Bottom of the lowest band, from local energies, in a rectangular lattice with plane group p2mg

A particle in the infinite continuum has H = −∇² + V, where

V = −1.5 C₁ + 1.5 C₂ + C₃
C₁ = cos y
C₂ = sin x sin y
C₃ = cos 2x

The coordinates are the phases bᵢ·r of the cell's reciprocal basis, so ∇² = ∂x² + 2∂y², with energies in units of ħ²b₁²/2m. Reciprocal vectors G = (h, j) have integer entries, and |G|² = h² + 2j². Bound the least energy E₀, which is measured from V's mean.

Bounds are rounded outwards (lower ones down, upper ones up). Percentages come from the printed numbers.

Term by term V ≥ −(1.5×1 + 1.5×1 + 1×1) = −4, and subdividing the cell proves V ≥ v = −3.13. To improve on E₀ ≥ −3.13, write H = (∇ + ∇S)†·(∇ + ∇S) + ε, with S real and periodic. Here ε = V + ∇²S − |∇S|² is the local energy of exp(−S). The first term is nonnegative and annihilates exp(−S), so min ε ≤ E₀ ≤ max ε (Barta).

Build S from C₁, C₂ and C₃. Each symmetrized wave C below has −∇²C = tC, so its coefficient in ∇Cᵢ·∇Cⱼ is that in CᵢCⱼ times (tᵢ + tⱼ − t)/2.

wave | t | size at most
C₁ | 2 | 1
C₂ | 3 | 1
C₃ | 4 | 1
C₄ = cos 2x cos y | 6 | 1
C₅ = cos 2y | 8 | 1
C₆ = sin x sin 2y | 9 | 1
C₇ = sin 3x sin y | 11 | 1
C₈ = cos 2x cos 2y | 12 | 1
C₉ = cos 4x | 16 | 1

C₁² = 1/2 + (1/2) C₅, so |∇C₁|² = 1 − C₅
C₁C₂ = (1/2) C₆, so ∇C₁·∇C₂ = −C₆
C₁C₃ = C₄, so ∇C₁·∇C₃ = 0
C₂² = 1/4 − (1/4) C₃ − (1/4) C₅ + (1/4) C₈, so |∇C₂|² = 3/4 − (1/4) C₃ + (1/4) C₅ − (3/4) C₈
C₂C₃ = −(1/2) C₂ + (1/2) C₇, so ∇C₂·∇C₃ = −C₂ − C₇
C₃² = 1/2 + (1/2) C₉, so |∇C₃|² = 2 − 2 C₉

For S = s₁C₁ + s₂C₂ + s₃C₃, ε has mean −s₁² − 0.75 s₂² − 2 s₃², and its terms include C₁ times −1.5 − 2 s₁, C₂ times 1.5 − 3 s₂ + 2 s₂s₃ and C₃ times 1 − 4 s₃ + 0.25 s₂².

The coefficients −0.75, 0.5 and 0.25 would make ∇²S cancel V. Tuned for a term-by-term estimate, S = −0.25 C₁ + 0.5 C₂ + 0.25 C₃ gives
ε = −0.375 − C₁ + 0.25 C₂ + 0.0625 C₃ − 0.25 C₆ + 0.25 C₇ + 0.1875 C₈ + 0.125 C₉.
The waves add up to at most 2.1250 in size, so E₀ ≥ −2.500.

Tuned for the true minimum, S = −0.42 C₁ + 0.37 C₂ + 0.21 C₃ gives
ε = −0.367275 − 0.66 C₁ + 0.5454 C₂ + 0.194225 C₃ + 0.142175 C₅ − 0.3108 C₆ + 0.1554 C₇ + 0.102675 C₈ + 0.0882 C₉.
At (π/2, 0), ε ≈ −1.094, and subdivision proves −1.132 ≤ ε ≤ 0.83 everywhere.

Since min ε is concave in S, it can be maximized numerically, and then proved by subdivision. The listed waves join S in order of their terms' sizes in the last ε above. The shortfall is measured from the upper end of −0.78430 ≤ E₀ ≤ −0.78429, which Ritz's method and a Schur complement give in 484 fully symmetric functions (the ground state is positive, so it has that symmetry).

waves in S | rounded coefficients of C₁, C₂, C₃ | E₀ ≥ | relative shortfall | time
C₁, C₂ and C₃ | −0.42, 0.37, 0.21 | −1.127 | 44% | 37 ms
+ C₆, C₇ | −0.51, 0.45, 0.22 | −0.975 | 24% | 57 ms
+ C₄, C₅, C₈, C₉ | −0.56, 0.47, 0.24 | −0.870 | 11% | 85 ms
+ 9 more from the previous row's ε | −0.61, 0.51, 0.26 | −0.809 | 3.2% | 0.2 s
+ 18 more from the previous row's ε | −0.64, 0.53, 0.26 | −0.7880 | 0.47% | 0.7 s

Add one wave to C₁, C₂ and C₃ and optimize again. C₄ with a rounded coefficient of 0.047 gives E₀ ≥ −1.076 (removing 15% of the shortfall), C₅ with 0.014 gives −1.098 (8.5%), C₆ with −0.031 gives −1.076 (15%), C₇ with 0.017 gives −1.049 (23%), C₈ with 0.017 gives −1.100 (7.9%) and C₉ with 0.0084 gives −1.094 (9.6%).

Second-order perturbation theory gives −1.5²×(1/2)/2 − 1.5²×(1/4)/3 − 1²×(1/2)/4 ≈ −0.8750, which is provably too low, by about 12% of |E₀|.